The first gap of the optical superlattice 1.5 cos 2x + 2.5 cos 4x − 5 cos 6x − 4 cos 8x

An atom on the infinite line has H = −d²/dx² + V with V = 1.5 cos 2x + 2.5 cos 4x − 5 cos 6x − 4 cos 8x, of period π, in recoil units. Bound the gap between bands 1 and 2.

Bounds are rounded outwards (lower ones down, upper ones up). Percentages, and bounds on the gap for this V, come from the printed numbers.

V is even, so by Floquet theory gap n lies between the levels aₙ and bₙ that grow out of cos nx and sin nx. Here they are a₁ and b₁, of antiperiod π. Subdividing the period proves V ≥ v = −8.22, against −13 from the amplitudes alone.

a₁ is the lowest level among cos x, cos 3x, cos 5x, …, where
V cos x = 0.75 cos x + 2 cos 3x − 1.25 cos 5x − 4.5 cos 7x − 2 cos 9x
V cos 3x = 2 cos x − 2.5 cos 3x − 1.25 cos 5x + 1.25 cos 7x − 2.5 cos 9x − 2 cos 11x
V cos 5x = −1.25 cos x − 1.25 cos 3x + 0.75 cos 7x + 1.25 cos 9x − 2.5 cos 11x − 2 cos 13x
V cos 7x = −4.5 cos x + 1.25 cos 3x + 0.75 cos 5x + 0.75 cos 9x + 1.25 cos 11x − 2.5 cos 13x − 2 cos 15x
Twice the mean of f(H − E)g, for f and g up to cos 7x, is the matrix

  [1.75 − E, 2, −1.25, −4.5]
  [2, 6.5 − E, −1.25, 1.25]
  [−1.25, −1.25, 25 − E, 0.75]
  [−4.5, 1.25, 0.75, 49 − E]

At E = 0.554 its pivots in Gaussian elimination (exact in sign) are 1.20, 2.60, 22.9 and −0.0990. As one is negative, min–max gives a₁ < 0.554. On the omitted waves H − E ≥ q² + v − E, where q ≥ 9 is the wave number. So the Schur complement is at least the matrix minus Σ uuᵀ/(q² + v − E), with u each wave's column of couplings. For the lower bound take E = 0.535:

omitted | u | denominator
cos 9x | (−2, −2.5, 1.25, 0.75) | 81 − 8.22 − 0.535 = 72.245
cos 11x | (0, −2, −2.5, 1.25) | 121 − 8.22 − 0.535 = 112.245
cos 13x | (0, 0, −2, −2.5) | 169 − 8.22 − 0.535 = 160.245
cos 15x | (0, 0, 0, −2) | 225 − 8.22 − 0.535 = 216.245

The entries that change are
(1, 1): 1.215 − 4/72.245 ≈ 1.159633
(1, 2): 2 − 5/72.245 ≈ 1.930791
(1, 3): −1.25 + 2.5/72.245 ≈ −1.215396
(1, 4): −4.5 + 1.5/72.245 ≈ −4.479237
(2, 2): 5.965 − 6.25/72.245 − 4/112.245 ≈ 5.842852
(2, 3): −1.25 + 3.125/72.245 − 5/112.245 ≈ −1.251290
(2, 4): 1.25 + 1.875/72.245 + 2.5/112.245 ≈ 1.298226
(3, 3): 24.465 − 1.5625/72.245 − 6.25/112.245 − 4/160.245 ≈ 24.362729
(3, 4): 0.75 − 0.9375/72.245 + 3.125/112.245 − 5/160.245 ≈ 0.733662
(4, 4): 48.465 − 0.5625/72.245 − 1.5625/112.245 − 6.25/160.245 − 4/216.245 ≈ 48.385793

The pivots become 1.16, 2.63, 22.9 and 0.0430. As none is negative, a₁ ≥ 0.535.

b₁ is the lowest level among sin x, sin 3x, sin 5x, …, where
V sin x = −0.75 sin x − 0.5 sin 3x + 3.75 sin 5x − 0.5 sin 7x − 2 sin 9x
V sin 3x = −0.5 sin x + 2.5 sin 3x + 2.75 sin 5x + 1.25 sin 7x − 2.5 sin 9x − 2 sin 11x
V sin 5x = 3.75 sin x + 2.75 sin 3x + 0.75 sin 7x + 1.25 sin 9x − 2.5 sin 11x − 2 sin 13x
V sin 7x = −0.5 sin x + 1.25 sin 3x + 0.75 sin 5x + 0.75 sin 9x + 1.25 sin 11x − 2.5 sin 13x − 2 sin 15x
Up to sin 7x the matrix is

  [0.25 − E, −0.5, 3.75, −0.5]
  [−0.5, 11.5 − E, 2.75, 1.25]
  [3.75, 2.75, 25 − E, 0.75]
  [−0.5, 1.25, 0.75, 49 − E]

At E = −0.38 its pivots are 0.630, 11.5, 0.203 and −4.71. As one is negative, b₁ < −0.38. For the lower bound take E = −0.458:

omitted | u | denominator
sin 9x | (−2, −2.5, 1.25, 0.75) | 81 − 8.22 + 0.458 = 73.238
sin 11x | (0, −2, −2.5, 1.25) | 121 − 8.22 + 0.458 = 113.238
sin 13x | (0, 0, −2, −2.5) | 169 − 8.22 + 0.458 = 161.238
sin 15x | (0, 0, 0, −2) | 225 − 8.22 + 0.458 = 217.238

The entries that change are
(1, 1): 0.708 − 4/73.238 ≈ 0.6533835
(1, 2): −0.5 − 5/73.238 ≈ −0.5682706
(1, 3): 3.75 + 2.5/73.238 ≈ 3.7841353
(1, 4): −0.5 + 1.5/73.238 ≈ −0.4795188
(2, 2): 11.958 − 6.25/73.238 − 4/113.238 ≈ 11.8373380
(2, 3): 2.75 + 3.125/73.238 − 5/113.238 ≈ 2.7485143
(2, 4): 1.25 + 1.875/73.238 + 2.5/113.238 ≈ 1.2976789
(3, 3): 25.458 − 1.5625/73.238 − 6.25/113.238 − 4/161.238 ≈ 25.3566639
(3, 4): 0.75 − 0.9375/73.238 + 3.125/113.238 − 5/161.238 ≈ 0.7337860
(4, 4): 49.458 − 0.5625/73.238 − 1.5625/113.238 − 6.25/161.238 − 4/217.238 ≈ 49.3793456

The pivots become 0.653, 11.3, 0.225 and 7.75. As none is negative, b₁ ≥ −0.458.

So 0.915 ≤ a₁ − b₁ ≤ 1.012. With other numbers of waves in each sector:

waves | b₁ | a₁ | uncertainty/gap | time
1 | [−0.8, 0.3] | [−1.1, 1.8] | 405% | 2 ms
2 | [−0.73, 0.23] | [0.42, 1.03] | 159% | 2 ms
3 | [−0.459, −0.375] | [0.44, 1.00] | 65% | 2 ms
4 | [−0.458, −0.380] | [0.535, 0.554] | 9.8% | 2 ms
5 | [−0.4498, −0.4484] | [0.5365, 0.5418] | 0.68% | 2 ms
6 | [−0.44970, −0.44899] | [0.53685, 0.53759] | 0.15% | 3 ms
7 | [−0.449663, −0.449608] | [0.53687, 0.53712] | 0.031% | 3 ms
8 | [−0.449661, −0.449649] | [0.53688736, 0.53688783] | 0.0013% | 2 ms
9 | [−0.44966021, −0.44965991] | [0.53688737, 0.53688769] | 6.3×10⁻⁵% | 2 ms

The gap therefore lies in [0.98654728, 0.98654790]. Against a₁ ≈ 0.53689, the upper bound from four waves, 0.55311, is 0.01622 too high and the lower one, 0.53539, is 0.00150 too low. Using the smallest denominator throughout would leave it 0.00494 too low. Aronszajn's projection of V − v on the same waves leaves it 0.00129 too low.

A band's Wannier function is centred on x = 0 if its two edges have the same parity, and on π/2 otherwise (Kohn, Zak). Certified with up to 24 waves, and rounded outwards:

band | bottom | top | centre
1 | a₀ ≥ −0.92 | b₁ ≤ −0.44 | π/2
2 | a₁ ≥ 0.53 | b₂ ≤ 1.67 | π/2
3 | a₂ ≥ 5.00 | a₃ ≤ 6.94 | 0

Changing one amplitude:

amplitude of cos 8x | a₁ − b₁
4 | [1.47, 1.48]
0 | [1.23, 1.24]
−2 | [1.11, 1.12]
−4 | [0.986, 0.987]
−8 | [0.743, 0.744]
−12 | [0.522, 0.523]